Temple and Schur bounds for Fe₄ as a sulfide-bridged cubane

All 4 sites are Fe²⁺ (s = 2). H = Σ J Sᵢ·Sⱼ over 6 bonds (model values, cm⁻¹):
J = 200 on 2–4
J = 150 on 1–2, 1–3, 2–3
J = 130 on 3–4
J = 100 on 1–4
Bound E(S), the lowest energy of total spin S, and find the ground state's spin.

Bounds are rounded outwards (lower ones down, upper ones up), and the squared elements w and the terms of Schur's sum are rounded up. Errors and differences come from the printed numbers.

With S(…) summing spins, H is H₀ = 100 S₁·S₄ + 130 S(1,4)·S₃ + 150 S(1,3,4)·S₂ plus V = 20 S₁·S₃ + 50 S₂·S₄. If S(1,4) and S(1,3,4) have spins a and b, H₀ has Kambe's levels ε = −15 a(a+1) − 10 b(b+1) + 75 S(S+1) − 1440. Piece by piece,
  20 S₁·S₃ ≥ −20×2×(2 + 1) = −120
  50 S₂·S₄ ≥ −50×2×(2 + 1) = −300
So V ≥ −120 − 300 = −420.

By Weyl, a sector's nth level is at least its nth ε − 420; ρ is this bound for n = 2. Its first Kambe state has ⟨H⟩ = η ≥ E, where each bond of V adds J × projection factors × the dot product of the groups it joins. V's squared elements w to other states follow from 6j symbols, and only nonzero ones are listed. Temple gives E ≥ η − Σw/(ρ − η) if η < ρ. The Schur complement gives E ≥ L if L < ρ and Σ w/(ε − 420 − L) ≤ η − L.

S = 0, 5 multiplets: (a, b) = (4, 2) at ε = −1800, (3, 2) at −1680, (2, 2) at −1590, (1, 2) at −1530, …
  η = −1800 + 20×(1/2)×(−10) + 50×(5/6)×(−6) = −2150, and ρ = −2100.
  To (3, 2) at −1680: w = (20 + 50)²×9/7 = 6300
  Temple: E ≥ −2150 − 6300/50 ≥ −2276.0, worse than Weyl's −2220.
  Schur: L = −2208.3 works, as 6300/108.3 ≤ 58.18 ≤ 58.3.

S = 1, 12 multiplets: (a, b) = (4, 3) at ε = −1710, (4, 2) at −1650, (3, 3) at −1590, (3, 2) at −1530, …
  η = −1710 + 20×(1/2)×(−7) + 50×(13/24)×(−8) = −5990/3, between −1996.67 and −1996.66, and ρ = −2070.
  To (4, 2) at −1650: w = 50²×5/9 < 1389
  To (3, 3) at −1590: w = (3×20 + 2×50)²×25/84 < 7620
  To (3, 2) at −1530: w = 50²×5/7 < 1786
  Temple fails, as η ≥ ρ.
  Schur: L = −2113.4 works, as 1389/43.4 + 7620/103.4 + 1786/163.4 ≤ 32.01 + 73.7 + 10.94 = 116.65 ≤ 116.73.

Diagonalization certifies −2176.51 ≤ E(0) ≤ −2176.50. Errors from that upper end, relative to η − E ≈ −2150 + 2176.5 = 26.5, with Schur and Ritz keeping the lowest Kambe states exactly:
  Weyl: ≥ −2220 (164%)
  Temple: ≥ −2276.0 (375%)
  1 state: ≥ −2208.3 (120%), ≤ −2150 (100%)
  2 states: ≥ −2185.1 (32%), ≤ −2172.3 (16%)
  3 states: ≥ −2177.9 (5.3%), ≤ −2175.82 (2.6%)
  4 states: ≥ −2176.83 (1.2%), ≤ −2176.39 (0.42%)
Second-order perturbation theory, −2150 − 6300/120 ≈ −2202.5, is too low by 98.1% of η − E.

For other spins Weyl gives E(2) ≥ −1910 from (4, 4), E(3) ≥ −1560 from (4, 5), E(4) ≥ −1080 from (4, 6), and no less for the rest. So S = 0 is lowest, by between −2113.4 + 2176.5 = 63.1 and −1996.66 + 2176.51 = 179.85 cm⁻¹.